Ternary alloy on the pyrochlore lattice: how to share the energy among clusters

The infinite pyrochlore lattice has sites (0,0,0), (1,1,0), (1,0,1), (0,1,1), repeated with periods (2,2,0), (2,0,2) and (0,2,2), with metric R² = x² + y² + z². Each site holds an atom X, Y or Z. An X or Y has the energy −μ, and a pair of them has V, labelled by its symmetry class and species. Z has no energy.

class | R² | example | pairs per site
1 | 2 | (0,0,0) to (1,1,0) | 3

Bound the ground-state energy per site, E₀, for (V₁_XX, V₁_YY, V₁_XY, μ_X, μ_Y) = (3, 3, 1, 6, 3), (10, 3, 2, 20, 14) and (4, 1, 2, 7, 5).

With θ and P the fractions of sites and of ordered pairs that hold those species, the energy per site is E = 3V₁_XX P₁_XX + 3V₁_YY P₁_YY + 6V₁_XY P₁_XY − μ_X θ_X − μ_Y θ_Y. If a cluster's energy ε averages to E over its symmetry images, then E₀ ≥ min ε. Equal shares divide each coefficient by the number of such terms in the cluster. Optimized shares, from a linear program, move weight between terms that are congruent under the lattice's symmetries. Consistent marginals also allow differences of congruent products that are not in H, which average to zero too. Every bound is checked exactly on all states. The clusters need not be nested, and a site's letter also stands for its value.

sites | cluster | terms in θ_X, θ_Y, P₁_XX, P₁_YY, P₁_XY | states up to symmetry
4 | a (0,0,0), b (1,1,0), c (1,0,1), d (0,1,1) | 4, 4, 6, 6, 12 | 15
6 | a (1,1,0), b (2,2,0), c (1,0,1), d (3,2,1), e (2,0,2), f (3,1,2) | 6, 6, 6, 6, 12 | 92
7 | a (2,1,−1), b (1,2,−1), c (0,0,0), d (1,1,0), e (2,2,0), f (1,0,1), g (0,1,1) | 7, 7, 12, 12, 24 | 276
8 | a (3,−1,0), b (4,0,0), c (1,1,0), d (2,2,0), e (2,−1,1), f (1,0,1), g (4,1,1), k (3,2,1) | 8, 8, 8, 8, 16 | 873

The 4-site cluster can be checked by hand. The table below lists its states up to symmetry, with their sums of the terms in θ_X, θ_Y, P₁_XX, P₁_YY, P₁_XY, and their energies.
For (3, 3, 1, 6, 3), equal shares for (θ_X, θ_Y, P₁_XX, P₁_YY, P₁_XY) are (−3/2, −3/4, 3/2, 3/2, 1/2), which gives ε₁ ≥ −7/4.
For (10, 3, 2, 20, 14), equal shares are (−5, −7/2, 5, 3/2, 1), which gives ε₂ ≥ −17/2.
For (4, 1, 2, 7, 5), equal shares are (−7/4, −5/4, 2, 1/2, 1), which gives ε₃ ≥ −9/4.

abcd | sums of its terms | 4ε₁ | 2ε₂ | 4ε₃
ZZZZ | 0, 0, 0, 0, 0 | 0 | 0 | 0
ZZZX | 1, 0, 0, 0, 0 | −6 | −10 | −7
ZZZY | 0, 1, 0, 0, 0 | −3 | −7 | −5
ZZXX | 2, 0, 1, 0, 0 | −6 | −10 | −6
ZZXY | 1, 1, 0, 0, 1 | −7 | −15 | −8
ZZYY | 0, 2, 0, 1, 0 | 0 | −11 | −8
ZXXX | 3, 0, 3, 0, 0 | 0 | 0 | 3
ZXXY | 2, 1, 1, 0, 2 | −5 | −13 | −3
ZXYY | 1, 2, 0, 1, 2 | −2 | −17 | −7
ZYYY | 0, 3, 0, 3, 0 | 9 | −12 | −9
XXXX | 4, 0, 6, 0, 0 | 12 | 20 | 20
XXXY | 3, 1, 3, 0, 3 | 3 | −1 | 10
XXYY | 2, 2, 1, 1, 4 | 2 | −13 | 2
XYYY | 1, 3, 0, 3, 3 | 9 | −16 | −4
YYYY | 0, 4, 0, 6, 0 | 24 | −10 | −8

For (3, 3, 1, 6, 3), take species Y at (1,1,0); species X at (1,0,1); otherwise species Z, with periods (2,2,0), (2,0,2), (0,2,2) (4-site cell). Its moments (θ_X, θ_Y, P₁_XX, P₁_YY, P₁_XY) are (1/4, 1/4, 0, 0, 1/12), so E₀ ≤ −7/4. The table gives a lowest state of each cluster under equal shares, and its lower bounds. Gaps, in brackets, are relative to the ordering energy (a uniformly random configuration’s energy minus this one’s), −1/3 + 7/4 = 17/12. An entry “same” repeats the bound to its left.

sites | lowest state | equal | optimized | marginals
4 | ZZXY | −7/4 | same | same
6 | ZXXZZX | −3 (88%) | same | same
7 | ZXZZYXY | −29/14 (23%) | −7/4 | same
8 | ZXXZXZZX | −3 (88%) | same | −5/2 (53%)

So E₀ = −7/4. On 7 sites equal shares pick ZXZZYXY, which, averaged over the cluster's symmetries, gives ⟨dˣ⟩ = 0 but ⟨aˣ⟩ = 1/3 (aˣ is 1 if a holds X, and otherwise 0), although these are congruent. On 8 sites optimized shares still allow ZXXZXZZX, which gives ⟨aˣkˣ⟩ = 0 but ⟨aˣdˣ⟩ = 1/2.

For (10, 3, 2, 20, 14), take species X at (1,0,1); species Z at (0,0,0); otherwise species Y, with periods (2,2,0), (2,0,2), (0,2,2) (4-site cell). Its moments are (1/4, 1/2, 0, 1/6, 1/6), so E₀ ≤ −17/2. Gaps, in brackets, are relative to the ordering energy, −17/3 + 17/2 = 17/6.

sites | lowest state | equal | optimized | marginals
4 | ZXYY | −17/2 | same | same
6 | XYYXXY | −11 (88%) | same | same
7 | XYXZYYY | −143/14 (61%) | −17/2 | same
8 | XYYXYXXY | −11 (88%) | same | −61/6 (59%)

So E₀ = −17/2. On 7 sites equal shares pick XYXZYYY, which gives ⟨dʸ⟩ = 0 but ⟨aʸ⟩ = 2/3. On 8 sites optimized shares still allow XYYXYXXY, which gives ⟨aʸeˣkˣ⟩ = 1/2 but ⟨aʸdˣeˣ⟩ = 0.

For (4, 1, 2, 7, 5), take species Z where x + y + z ≡ 0 mod 4; otherwise species Y (4-site cell). Its moments are (0, 3/4, 0, 1/2, 0), so E₀ ≤ −9/4. Gaps, in brackets, are relative to the ordering energy, −1 + 9/4 = 5/4.

sites | lowest state | equal | optimized | marginals
4 | ZYYY | −9/4 | same | same
6 | ZXXZZX | −7/2 (100%) | same | same
7 | YYYZYYY | −39/14 (43%) | −9/4 | same
8 | ZXXZXZZX | −7/2 (100%) | same | −35/12 (53%)

So E₀ = −9/4.

The linear programs for the two largest clusters took 0.1 s on 7 sites and 0.3 s on 8 sites.